Branching on symmetry in a 2-RDM bound: 5 electrons in 5 orbitals of the cyclopropylmethyl radical with its C1–H5 and C1–H6 bonds stretched to 2.80 Å

The cyclopropylmethyl radical (C₄H₇, SMILES [CH2]C1CC1, with its heavy atoms numbered from the left), with its C1–H5 and C1–H6 bonds stretched from 1.07 to 2.80 Å. We keep 5 electrons in 5 atom-centred combinations of ROHF/cc-pVDZ orbitals of the doublet, and freeze the other 26. They are 1 = sp(C1), 2 = s(H5), 3 = s(H6), 4 = pz(C1), 5 = p(C1).

H = Σ h_pq E_pq + ½ Σ (pq|rs)(E_pq E_rs − δ_qr E_ps), where E_pq = a_p†a_q + b_p†b_q, and a and b annihilate up and down electrons. Our bounds are for this finite model, defined by these rounded integrals, with h_pq = h_qp, (pq|rs) = (qp|rs) = (rs|pq) and all others zero. All energies are in millihartree.
h11 = −2020, h22 = −1181, h33 = −1176, h44 = −1638, h55 = −1715, h12 = −27, h13 = −30, h15 = 1, h23 = −11, h25 = 4, h35 = −3
(11|11) = 632, (11|22) = 207, (11|33) = 207, (11|44) = 511, (11|55) = 550, (22|22) = 592, (22|33) = 116, (22|44) = 184, (22|55) = 199, (33|33) = 595, (33|44) = 183, (33|55) = 199, (44|44) = 528, (44|55) = 505, (55|55) = 597
(12|12) = 2, (13|13) = 1, (14|14) = 83, (15|15) = 95, (23|23) = 1, (24|24) = 1, (25|25) = 3, (34|34) = 1, (35|35) = 3, (45|45) = 27
(11|12) = −6, (11|13) = −6, (11|23) = 1, (11|25) = 13, (11|35) = −13, (22|12) = −9, (22|13) = −2, (22|15) = −28, (22|23) = 12, (22|25) = 5, (33|12) = −2, (33|13) = −9, (33|15) = 28, (33|23) = 12, (33|35) = −5, (44|12) = −2, (44|13) = −2, (44|15) = 1, (44|23) = 1, (44|25) = 14, (44|35) = −13, (55|12) = −2, (55|13) = −1, (55|23) = 1, (55|25) = 17, (55|35) = −17
(12|15) = 2, (12|23) = −1, (12|25) = −1, (13|15) = −2, (13|23) = −1, (13|35) = 1, (14|24) = 2, (14|34) = 2, (14|45) = 1, (15|25) = 4, (15|35) = 4, (23|25) = 1, (23|35) = −1, (24|45) = 1, (25|35) = −1, (34|45) = −1

We want a narrow window on the energy E of the lowest doublet. Does symmetry help more than further positivity conditions? The variational 2-RDM (two-electron reduced density matrix) lower bound, or bootstrap, is a semidefinite program. Its unknowns are the one- and two-body moments (expectation values), and it minimizes ⟨H⟩ under conditions that the true state meets. The moments that it finds, the minimizer, need not be those of any state. They can be taken real, and averaged over spin rotations and the changes of orbitals' signs that leave H unchanged. For an open shell, averaging over rotations makes the program smaller but the bound weaker. We start with the sum rules ⟨N⟩ = 5, ⟨E_pq N⟩ = 5⟨E_pq⟩ and ⟨S²⟩ = ¾, and with ⟨O†O⟩ ≥ 0 for every O that removes two electrons (the P condition), adds two (Q) or moves one (G). Our plan from the start is to branch on a symmetry. In the first step we compare that with some cheap conditions, and then we set a target for the gap. At each later step we try further conditions, going on to larger ones, up to a limit, if none gains much. We shortlist them by their results, and from that list keep the cheapest that meets the target, or else the cheapest that gains at least three quarters as much as the best.

For orbital 1, say, α1 = a1†a1, β1 = b1†b1, α1′ = 1 − α1, n1 = E11, m1 = 2 − n1, q1 = n1 − 1, S1 is its spin, and z1, s1 and d1 project on zero, single and double occupation. A configuration lists the number of electrons in each orbital. The upper bound comes from a trial state, here the lowest doublet eigenvector, at −5191.851. Its main configurations, with their weights rounded down, are 21110 89.0%, 11111 2.7%, 01112 2.3%, 11210 1.5%, 12110 1.5%, 20111 1.0%. Numbers are computed in floating point unless they are called proved. Proved bounds are rounded outwards. Unproved energies and gains can be off by 1 in their last digit, as we round them so that they add up. Working uses the printed numbers, an expectation value given without working uses the unrounded moments, and a 0 may be a small number rounded.

Step 1. P, Q and G give −5203.340, which leaves a gap of 11.489. We show a few of the moments, rounded, in units of 10⁻⁴. We mostly pick ones that differ a lot from the trial state's, or that a test below depends on.
moment | meaning | trial state | minimizer
z1 | sp(C1) empty | 244 | 537
S1·S4 | spin correlation of sp(C1) and pz(C1) | 97 | 366
S2·S3 | spin correlation of s(H5) and s(H6) | −6778 | −2519
S2·S5 | spin correlation of s(H5) and p(C1) | −225 | −2378
S3·S5 | spin correlation of s(H6) and p(C1) | −200 | −2321
E52 | an electron from s(H5) to p(C1) | −1409 | −2655
E41² | a pair from sp(C1) to pz(C1) | 0 | −1661
Against the trial state, the minimizer changes the terms of H that move no electrons by +25.27. Among the others, it saves most on moving a pair from sp(C1) to pz(C1) (−13.78), then an electron from s(H5) to p(C1) (−9.23), then an electron from s(H6) to p(C1) (−8.70).

To find the numbered tests, we scan thousands of simple inequalities at the minimizer, and pick a few that it breaks, favouring short ones with a large estimated gain. For contrast, we sometimes add one that it meets.

(1) The spin of pz(C1) can couple to sp(C1) only while that holds one electron, and S1·S4 is −¾ in a singlet and ¼ in a triplet. So S1·S4 ≤ ¼ s1.
⟨¼ s1 − S1·S4⟩ = ¼(666) − 366 = −199.5, which is impossible. The trial state gives 56.

Erdahl's T1 condition is ⟨O†O + OO†⟩ ≥ 0 for any sum O of products of three annihilators. The three-body terms cancel. T2 is like T1, but for products of a creator followed by two annihilators. T2′ extends T2 by letting each of its two squares add its own single annihilators, on any of the same orbitals, to O. Braces limit O to some orbitals. Three sets in braces give the orbitals for each of O's three factors. Doublet or quartet limits O to that spin. We can ask that a few orbitals have a positive reduced density matrix, with only the electron numbers and spins that the other orbitals can complete. Its higher moments are new unknowns, shared with any other condition on those orbitals.
A condition's cost is its number of Lagrange multipliers: one for an equation or inequality, and r(r + 1)/2 for each spin block with r rows, which makes 1000 for P, Q and G. Its least eigenvalue is that of its matrix at the current minimizer, in the moments' units, with a row for each distinct product of operators. Its gain is the rise in the bound when we add it and solve again. A density matrix has a row for each allowed state. Higher moments are chosen to make the least eigenvalue as large as possible, even where kept conditions share them.
To search for good orbitals for a type of condition, we estimate the gains of many choices, solve with up to three of the most promising, and list the best. Other candidates may just take the orbitals of a numbered test. In all we solve with 11 conditions, and list 6.
condition | cost | least eigenvalue | gain
density matrix of {1,4} | 15 | −100 | 2.963
(1) for every choice of orbitals | 20 | – | 2.009
quartet T2 on {1,3}†{1,3,5}{2,3,5} | 78 | −215 | 1.621
T2′ on {1,4} | 81 | −204 | 1.176
density matrix of {1,3,4} | 103 | −27 | 3.715
doublet T1 on {4,5}{1,4,5}{3,4,5} | 105 | −235 | 3.643

Now consider symmetry. Every term of H changes the number of electrons in {4} by an even amount, so an eigenstate can be taken to have a definite parity there, which is that of the number of singly occupied orbitals.
{4} is odd in the trial state, which requires −1 + s4 = 0. The minimizer has ⟨−1 + s4⟩ = −10000 + 6867 = −3133, which shows that it mixes in the other parity.

We can add the density matrix of such a set with both parities, or branch: solve once with only its even states and once with only its odd ones, and take the lower of the two bounds.
orbitals | both parities | even | odd | gain
{4} | −5203.340 | −5191.139 | −5198.731 | 4.609
As planned, we branch on {4}, which gains more than the best of the conditions above, though we put a low cap on their cost. Adding all of T1 instead would gain 9.667 at a cost of 875. The even branch is already above the trial state, so only the odd one needs more work, and its gap is 6.880. We set a target of 1.5. From now on, a density matrix keeps only the states that can occur in that branch.

Step 2.
moment | meaning | trial state | minimizer
S1·S4 | spin correlation of sp(C1) and pz(C1) | 97 | 421
S2·S3 | spin correlation of s(H5) and s(H6) | −6778 | −3876
S2·S4 | spin correlation of s(H5) and pz(C1) | 106 | −1138
S4·S5 | spin correlation of pz(C1) and p(C1) | 68 | 367
E51² | a pair from sp(C1) to p(C1) | −2873 | −3498

(2) The spin of pz(C1) can couple to p(C1) only while that holds one electron. So S4·S5 ≤ ¼ s5.
⟨¼ s5 − S4·S5⟩ = ¼(789) − 367 ≈ −170, which is impossible. The trial state gives 58.

(3) W = S1·S3 − 3 S1·S4 vanishes unless sp(C1) has an unpaired electron. If only orbital 3 has one too, W ≥ −¾, and if only 4 has, W ≥ −¾. If both have, W is −½ in the quartet and ½ ± ½√13 in the doublets. So, rounding down, W ≥ −(11/8) s1.
⟨(11/8) s1 + S1·S3 − 3 S1·S4⟩ = (11/8)(984) + (−730) − 3(421) = −640, which is impossible. The trial state gives 298. Mixing in 640/938 ≈ 68% of the trial state would repair it, so alone it can close at most that much of the gap.

We solve with 10 conditions, and list 7.
condition | cost | least eigenvalue | gain
(3) alone | 1 | – | 1.241
density matrix of {4,5} | 4 | −170 | 0.469
density matrix of {1,3,4} | 25 | −46 | 2.639
T2 on {4}†{1,3}{1,5} | 34 | −230 | 2.377
T1 on {1}{3,4}{3,5} | 34 | −213 | 2.396
T2 on {1,4} | 39 | −112 | 0.452
quartet T2 on {1,2,3,5}†{1,5}{3,5} | 78 | −233 | 0.978
We keep the density matrix of {1,3,4}, and the gap falls to 4.241.

Step 3.
moment | meaning | trial state | minimizer
m1n5 | holes in sp(C1) times electrons in p(C1) | 1249 | 1645
S1·S2 | spin correlation of sp(C1) and s(H5) | −239 | −690
S2·S4 | spin correlation of s(H5) and pz(C1) | 106 | −2604
S3·S4 | spin correlation of s(H6) and pz(C1) | −324 | 1412
E21 | an electron from sp(C1) to s(H5) | 1565 | 1943

(4) An odd number of electrons in sp(C1), s(H5) and p(C1) leaves a net spin. With Y = m1 − q2 − n5 and T = S1 + S2 + S5, Y + 2Tz is odd, so its square is at least 1, and averaging over rotations gives 3Y² + 4T² ≥ 3.
⟨Y²⟩ = ⟨1 + m1 + n5 + 2 z1 − s2 + 2 d5 − 2 m1q2 − 2 m1n5 + 2 q2n5⟩ = 10000 + 1495 + 1310 + 2(281) − 9607 + 2(290) − 2(190) − 2(1645) + 2(−142) = 386
⟨T²⟩ = ⟨¾ s1 + ¾ s2 + ¾ s5 + 2 S1·S2 + 2 S1·S5 + 2 S2·S5⟩ = ¾(934) + ¾(9607) + ¾(730) + 2(−690) + 2(88) + 2(−489) ≈ 6271
⟨3Y² + 4T² − 3⟩ = 3(386) + 4(6271) − 30000 = −3758, which is impossible. The trial state gives 127.

(5) Let T = S1 + S2 + S5, the spin of sp(C1), s(H5) and p(C1), and X = s2 − s1 − s5. If just 2 is singly occupied, X = 1 and a spin is left over, so T² ≥ ¾. Otherwise X ≤ 0. So T² ≥ ¾X.
⟨T² − ¾X⟩ = ⟨(3/2) s1 + (3/2) s5 + 2 S1·S2 + 2 S1·S5 + 2 S2·S5⟩ = (3/2)(934) + (3/2)(730) + 2(−690) + 2(88) + 2(−489) = 314, so it holds. The trial state gives 868.

A triangle inequality says that the probabilities of an occupation pattern on three spin orbitals and of its opposite have a nonnegative sum.
We solve with 14 conditions, and list 9.
condition | cost | least eigenvalue | gain
(4) alone | 1 | – | 0.411
(5) alone | 1 | – | 0.000
T1 on {4}{5}{1,2,3} | 27 | −162 | 0.681
T1 on {1}{3,4}{3,5} | 34 | −61 | 0.292
T2 on {1,2} | 39 | −112 | 0.171
quartet T2 on {1,2,5} | 45 | −195 | 0.499
density matrix of {1,2,5} | 91 | −20 | 1.217
T2′ on {2,4}†{5}{1,2} | 146 | −141 | 0.653
all triangle inequalities | 240 | −156 | 0.430
The last addition has cut the gain of T1 on {1}{3,4}{3,5} from 2.396 to 0.292. We keep the density matrix of {1,2,5}, and the gap falls to 3.024.

Step 4.
moment | meaning | trial state | minimizer
S2·S4 | spin correlation of s(H5) and pz(C1) | 106 | −2110
S3·S4 | spin correlation of s(H6) and pz(C1) | −324 | 1462
S4·S5 | spin correlation of pz(C1) and p(C1) | 68 | 290
E21 | an electron from sp(C1) to s(H5) | 1565 | 1739
E41E24 | electrons from sp(C1) to pz(C1) and from pz(C1) to s(H5) | −553 | −1590
Against the trial state, the minimizer changes the terms of H that move no electrons by +4.95. Among the others, it saves most on moving an electron from sp(C1) to s(H5) (−1.88), then a pair from sp(C1) to p(C1) (−1.73), then an electron from sp(C1) to s(H6) (−1.56).

(6) This tests the amplitude for moving an electron from sp(C1) to s(H5) with the T2 operators u = a4†a1a5, v = b4†a1b5, w = b4†b1a5 and x = a4†a2a5, writing (u,v) for ⟨u†v + vu†⟩.
(u,u) = ⟨α1α4′α5 + α1′α4α5′⟩ = ⟨¼ m1 + ¼ n5 + ¼ m1q4 − ¼ m1n5 − ¼ q4n5 − ⅓ S1·S4 + ⅓ S1·S5 − ⅓ S4·S5⟩ = 123
(v,v) = ⟨α1β4′β5 + α1′β4β5′⟩ = ⟨¼ m1 + ¼ n5 + ¼ m1q4 − ¼ m1n5 − ¼ q4n5 + ⅓ S1·S4 − ⅓ S1·S5 − ⅓ S4·S5⟩ = 196
(w,w) = ⟨β1β4′α5 + β1′β4α5′⟩ = ⟨¼ m1 + ¼ n5 + ¼ m1q4 − ¼ m1n5 − ¼ q4n5 − ⅓ S1·S4 − ⅓ S1·S5 + ⅓ S4·S5⟩ = 261
(x,x) = ⟨α2α4′α5 + α2′α4α5′⟩ = ⟨¼ − ¼ q2 + ¼ q4 − ¼ q2q4 + ¼ q2n5 − ¼ q4n5 − ⅓ S2·S4 + ⅓ S2·S5 − ⅓ S4·S5⟩ = 2968
(u,v) = ⟨a4†b5†b4a5⟩ = ⟨−⅔ S4·S5⟩ = −193
(u,w) = ⟨a1†b4†b1a4⟩ = ⟨−⅔ S1·S4⟩ = −128
(u,x) = ⟨−a2†a1α4 + a2†a1α5⟩ = ⟨−⅙ E21 − ⅙ E21q4 + ⅙ E21n5 + ⅙ E41E24 − ⅙ E51E25⟩ = −453
(v,w) = ⟨−a1†b5†b1a5⟩ = ⟨⅔ S1·S5⟩ = 55
(v,x) = 0
(w,x) = ⟨a2†b4†b1a4⟩ = ⟨⅙ E21 + ⅙ E21q4 + ⅓ E41E24⟩ = −240
For O = 6u + 3v + 2w + x, (O,O) = 36(123) + 9(196) + 4(261) + 2968 + 36(−193) + 24(−128) + 12(−453) + 12(55) + 6(0) + 4(−240) = −5552, which is impossible. The trial state gives 5411. So alone it can close at most 5552/10963 ≈ 51% of the gap.

(7) W = S2·S5 − 3 S4·S5 vanishes unless p(C1) has an unpaired electron. If only orbital 2 has one too, W ≥ −¾, and if only 4 has, W ≥ −¾. If both have, W is −½ in the quartet and ½ ± ½√13 in the doublets. So, rounding down, W ≥ −(11/8) s5.
⟨(11/8) s5 + S2·S5 − 3 S4·S5⟩ = (11/8)(634) + (−270) − 3(290) ≈ −268, which is impossible. The trial state gives 261. So alone it can close at most 268/529 ≈ 51% of the gap.

We solve with 15 conditions, and list 8.
condition | cost | least eigenvalue | gain
(7) alone | 1 | – | 0.221
(6) alone | 1 | – | 0.408
T2 on {4}†{5}{1,2} | 13 | −128 | 0.520
T2 on {4,5} | 39 | −81 | 0.117
T1 on {4}{1,5}{1,2,3} | 81 | −181 | 1.319
T2 on {4}†{1,5}{1,2,3} | 81 | −181 | 1.319
T2′ on {4}†{1,2}{2,5} | 126 | −161 | 0.688
all triangle inequalities | 240 | −35 | 0.028
We keep T1 on {4}{1,5}{1,2,3}, and the gap falls to 1.705.

Step 5.
moment | meaning | trial state | minimizer
m1n5 | holes in sp(C1) times electrons in p(C1) | 1249 | 1420
S2·S4 | spin correlation of s(H5) and pz(C1) | 106 | −419
S3·S4 | spin correlation of s(H6) and pz(C1) | −324 | 7
S3·S5 | spin correlation of s(H6) and p(C1) | −200 | −396
E53 | an electron from s(H6) to p(C1) | 1373 | 1564

(8) This tests the amplitude for moving an electron from s(H6) to p(C1) with the T2 operators u = b3†a1a5, v = b2†a1a5, w = b3†a1a3 and x = b5†a1a5.
(u,u) = ⟨α1β3′α5 + α1′β3α5′⟩ = ⟨¼ m1 + ¼ n5 + ¼ m1q3 − ¼ m1n5 − ¼ q3n5 + ⅓ S1·S3 + ⅓ S1·S5 + ⅓ S3·S5⟩ = 104
(v,v) = ⟨α1β2′α5 + α1′β2α5′⟩ = ⟨¼ m1 + ¼ n5 + ¼ m1q2 − ¼ m1n5 − ¼ q2n5 + ⅓ S1·S2 + ⅓ S1·S5 + ⅓ S2·S5⟩ = 152
(w,w) = ⟨α1α3β3′ + α1′α3′β3⟩ = ⟨½ s3 + ⅔ S1·S3⟩ = 4600
(x,x) = ⟨α1α5β5′ + α1′α5′β5⟩ = ⟨½ n5 − d5 + ⅔ S1·S5⟩ = 356
(u,v) = ⟨b3†b2α1′ − b3†b2α5⟩ = ⟨⅓ E32m1 − ⅓ E32n5 − ⅙ E31E12 − ⅙ E52E35⟩ = −98
(u,w) = ⟨a5†a3 − a5†a3α1′ − a5†a3β3⟩ = ⟨½ E53m3 − ⅙ E53m1 − ⅙ E51E13⟩ = 450
(u,x) = ⟨b5†b3α1′ − b5†b3α5⟩ = ⟨−½ E53n5 + ⅓ E53m1 − ⅙ E51E13⟩ = 90
(v,w) = ⟨−a5†b3†b2a3⟩ = ⟨−⅙ E52 − ⅙ E52q3 − ⅓ E32E53⟩ = 496
(v,x) = ⟨b5†b2α1′ − b5†b2α5⟩ = ⟨−½ E52n5 + ⅓ E52m1 − ⅙ E51E12⟩ = −74
(w,x) = ⟨−a3†b5†b3a5⟩ = ⟨⅔ S3·S5⟩ = −264
For O = 5u + 4v − w − x, (O,O) = 25(104) + 16(152) + 4600 + 356 + 40(−98) − 10(450) − 10(90) − 8(496) − 8(−74) + 2(−264) = −3236, which is impossible. The trial state gives 1319. So alone it can close at most 3236/4555 ≈ 71% of the gap.

(9) An odd number of electrons in sp(C1), s(H6) and p(C1) leaves a net spin. With Y = m1 − q3 − n5 and T = S1 + S3 + S5, Y + 2Tz is odd, so 3Y² + 4T² ≥ 3.
⟨Y²⟩ = ⟨1 + m1 + n5 + 2 z1 − s3 + 2 d5 − 2 m1q3 − 2 m1n5 + 2 q3n5⟩ = 10000 + 1280 + 1128 + 2(259) − 9652 + 2(261) − 2(188) − 2(1420) + 2(−115) = 350
⟨T²⟩ = ⟨¾ s1 + ¾ s3 + ¾ s5 + 2 S1·S3 + 2 S1·S5 + 2 S3·S5⟩ = ¾(761) + ¾(9652) + ¾(605) + 2(−338) + 2(79) + 2(−396) = 6953.5
⟨3Y² + 4T² − 3⟩ = 3(350) + 4(6953.5) − 30000 = −1136, which is impossible. The trial state gives 248.

We solve with 11 conditions, and list 7.
condition | cost | least eigenvalue | gain
(8) alone | 1 | – | 0.129
(8) with any coefficients | 10 | −76 | 0.134
T2′ on {3,5}†{3}{5} | 39 | −14 | 0.001
T1 on {1}{3,5}{2,3,5} | 42 | −56 | 0.283
quartet T2 on {1,2,3}†{1,5}{3,5} | 45 | −90 | 0.226
density matrix of {1,3,5} | 91 | −6.4 | 0.402
T2 on {1,3,5}†{5}{1,3} | 99 | −81 | 0.093
We keep T1 on {1}{3,5}{2,3,5}, and the gap falls to 1.422.

That meets the target. Without branching, the same additions and the density matrix of {4} with both parities would leave 3.003. For comparison, the odd branch would leave 0.987 with all of T1 at a cost of 875, or 0.559 with all of T2′ at a cost of 10455.

For the member of the multiplet with Sz = S, which S₊ annihilates, instead of the average over rotations, P, Q and G alone would cost 2795 and leave an energy gap of 7.531.

For the conditions that we kept, the Lagrange multipliers write H as a constant plus terms with nonnegative expectation values (a sum-of-squares certificate, too long to print). Rounding them and the trial state, checking in exact arithmetic and rounding the result outwards proves that the even branch is at least −5191.139, and that −5193.273 ≤ E ≤ −5191.850.
Evaluating the certificate in the trial state shows where the remaining gap is, rounded so as to add up: 0.189 in P, 0.025 in Q, 0.336 in G, 0.256 in the density matrix of {1,3,4}, 0.111 in the density matrix of {1,2,5}, 0.358 in T1 on {4}{1,5}{1,2,3} and 0.147 in T1 on {1}{3,5}{2,3,5}. The other condition has under 0.001.